Ising model on the lattice of coupled ladders, with J₁, J₁′, J₂, J₃, J₅ and h

The infinite lattice of coupled ladders has sites (0,0), (3,0), repeated with periods (0,3) and (7,0), with metric R² = x² + y². Each site has a spin σ = ±1, and H = Σ J σᵢσⱼ − Σ h σᵢ, counting each pair once, with couplings labelled by symmetry class.

class | R² | example | pairs per site
1 | 9 | (0,0) to (0,3) | 1
1′ | 9 | (0,0) to (3,0) | 1/2
2 | 16 | (−4,0) to (0,0) | 1/2
3 | 18 | (0,0) to (3,3) | 1
5 | 36 | (0,0) to (0,6) | 1

Bound the ground-state energy per site, E₀, for (J₁, J₁′, J₂, J₃, J₅, h) = (5, −3, −3, 4, 5, 6), (−4, 1, 2, 4, 4, 3), (4, −3, 2, 2, 1, 14) and (3, 2, −3, 2, 1, 7).

With spatial averages M = ⟨σ⟩ and C = ⟨σᵢσⱼ⟩, the energy per site is E = J₁C₁ + (1/2)J₁′C₁′ + (1/2)J₂C₂ + J₃C₃ + J₅C₅ − hM. An inequality that holds in every state of a small cluster can be averaged over all the cluster's symmetry images. That makes it a linear constraint on these moments in any configuration, periodic or not. Below, a, b, c, … are the values on a cluster's sites, in order, and brackets give the classes of their pairs. Each step adds a constraint that the last optimum violates, and minimizes E again. The steps were picked from a wider search, with the final certificate known.

For (5, −3, −3, 4, 5, 6), E = −6M + 5C₁ − (3/2)C₁′ − (3/2)C₂ + 4C₃ + 5C₅. Term by term, E ≥ −23 at the moments (M, C₁, C₁′, C₂, C₃, C₅) = (1, −1, 1, 1, −1, −1).
On the pair a (0,0), b (0,6) [in class 5], L₁ = ⟨(1−a)(1−b)⟩ = 1 − 2M + C₅ ≥ 0. It was −2 at the last optimum; now linear programming gives E ≥ −17 at (0, −1, 1, 1, −1, −1).
On the right triangle a (0,−3), b (3,0), c (0,3) [ab, bc in class 3; ac in 5], ⟨(a+b+c)²⟩ = 3 + 4C₃ + 2C₅ ≥ 1, as the sum is odd, so L₂ = 1 + 2C₃ + C₅ ≥ 0. It was −2; now E ≥ −13 at (1, −1, 1, 1, −1, 1).
On (0,0), (0,3) [in class 1], L₃ = ⟨(1−a)(1−b)⟩ = 1 − 2M + C₁ ≥ 0. It was −2, but (0, −1, 1, 1, 0, −1) still reaches −13.
On (0,−3), (0,0), (0,3) [ab, bc in 1; ac in 5], (a+b+c)² ≥ 1 gives L₄ = 1 + 2C₁ + C₅ ≥ 0. It was −2; now E ≥ −29/3 at (1/3, −1/3, 1, 1, −1/3, −1/3).
The certificate is E + 29/3 = (4/3)L₁ + 2L₂ + (5/3)L₃ + (5/3)L₄ + (3/2)(1 − C₁′) + (3/2)(1 − C₂), in which no term is negative. From above, a search of periodic cells suggests σ = −1 only where y ≡ 0 mod 9 (6-site cell). Per cell 4 of 6, 0 of 3, 0 of 3, 4 of 6 and 4 of 6 pairs are antiparallel, which matches the optimum, so E₀ = −29/3.
Relative to the ordering energy (a uniformly random configuration’s energy minus this one’s), 29/3, the gap went 138%, 76%, 34%, 34%, 0, and dropping one constraint reopens it to 14% (L₁), 28% (L₂), 34% (L₃) or 34% (L₄). For general couplings the multipliers are (4J₅ + h − 2J₁ − 2J₃)/6 on L₁, J₃/2 on L₂, (J₁ + J₃ − 2J₅ + h)/3 on L₃, (2J₁ − J₃ + 2J₅ − h)/6 on L₄, −J₁′/2 on (1 − C₁′) and −J₂/2 on (1 − C₂). Varying h alone, the proof holds for 1 ≤ h ≤ 16.

For (−4, 1, 2, 4, 4, 3), E = −3M − 4C₁ + (1/2)C₁′ + C₂ + 4C₃ + 4C₅. With L₁ to L₄, E ≥ −19/2 at (0, 1, −1, −1, 0, −1).
On the sites of L₄, (a−b+c)² ≥ 1 gives L₅ = 1 − 2C₁ + C₅ ≥ 0. It was −2; now E ≥ −17/2 at (1, 1, −1, −1, −1, 1).
On (−4,0), (0,0) [in class 2], L₆ = ⟨(1−a)(1−b)⟩ = 1 − 2M + C₂ ≥ 0. It was −2; now E ≥ −13/2 at (1, 1, −1, 1, −1, 1).
On (0,0), (3,0) [in class 1′], L₇ = ⟨(1−a)(1−b)⟩ = 1 − 2M + C₁′ ≥ 0. It was −2; now E ≥ −11/2 at (1, 1, 1, 1, −1, 1).
The certificate is E + 11/2 = 2L₂ + 2L₅ + L₆ + (1/2)L₇. Take σ = −1 only where x ≡ 0 mod 7 (2-site cell). Per cell 0 of 2, 1 of 1, 1 of 1, 2 of 2 and 0 of 2 pairs are antiparallel, and the moments are (0, 1, −1, −1, −1, 1), so E₀ = −11/2.
Relative to the ordering energy, 11/2, the gap went 73%, 55%, 18%, 0, and dropping one constraint reopens it to 73% (L₂), 73% (L₅), 36% (L₆) or 18% (L₇).

For (4, −3, 2, 2, 1, 14), E = −14M + 4C₁ − (3/2)C₁′ + C₂ + 2C₃ + C₅. With L₁ to L₇, E ≥ −23/2 at (1, 1, 1, 1, −1, 1).
On (0,0), (3,3) [in class 3], L₈ = ⟨(1−a)(1−b)⟩ = 1 − 2M + C₃ ≥ 0. It was −2; now E ≥ −53/6 at (1/3, −1/3, 1, −1/3, −1/3, −1/3).
The certificate is E + 53/6 = (2/3)L₁ + (1/3)L₂ + 4L₃ + L₆ + (4/3)L₈ + (3/2)(1 − C₁′). Take σ = −1 only where 3x − y ≡ 0 mod 9 (6-site cell). Per cell 4 of 6, 0 of 3, 2 of 3, 4 of 6 and 4 of 6 pairs are antiparallel, which matches the optimum, so E₀ = −53/6.
Relative to the ordering energy, 53/6, the gap went 30%, 0, and dropping one constraint reopens it to 7.5% (L₁), 75% (L₃), 7.5% (L₆) or 30% (L₈). Dropping just L₂ costs nothing. The simpler choice of σ = +1 everywhere has moments (1, 1, 1, 1, 1, 1), so the certificate's nonzero term is L₂ = 4, and it lies (1/3)·4 = 4/3 above the lower bound.

For (3, 2, −3, 2, 1, 7), E = −7M + 3C₁ + C₁′ − (3/2)C₂ + 2C₃ + C₅. With L₁ to L₈, E ≥ −13/2 at (0, −1, −1, 1, −1, 1).
On (0,0), (3,0), (0,3) [ac in 1; ab in 1′; bc in 3], (a+b+c)² ≥ 1 gives L₉ = 1 + C₁ + C₁′ + C₃ ≥ 0. It was −2; now E ≥ −37/6 at (1/3, −1/3, −1/3, 1, −1/3, −1/3).
On a (0,−3), b (0,0), c (3,0), d (0,3) [ab, bd in 1; bc in 1′; ac, cd in 3; ad in 5], ⟨(a+b+c+d−1)²⟩ = 5 − 8M + 4C₁ + 2C₁′ + 4C₃ + 2C₅ ≥ 1, so L₁₀ = 2 − 4M + 2C₁ + C₁′ + 2C₃ + C₅ ≥ 0. It was −4/3; now E ≥ −5 at (1/2, 0, 0, 1, 0, 0).
The certificate is E + 5 = (1/8)L₁ + (5/4)L₃ + (1/8)L₇ + (1/4)L₈ + (7/8)L₁₀ + (3/2)(1 − C₂). Take σ = −1 only where 2x + y ≡ 0 mod 4 (8-site cell). Per cell 4 of 8, 2 of 4, 0 of 4, 4 of 8 and 4 of 8 pairs are antiparallel, which matches the optimum, so E₀ = −5.
Relative to the ordering energy, 5, the gap went 30%, 23%, 0, and dropping one constraint reopens it to 2.0% (L₁), 50% (L₃), 3.3% (L₇), 10% (L₈) or 23% (L₁₀). As C₃ = −(1/4)L₁ − (1/2)L₃ − (1/4)L₇ + (1/2)L₈ + (1/4)L₁₀, any configuration within ε of E₀ has −2ε ≤ C₃ ≤ 2ε.

The searches whose results were kept took 0.5 s.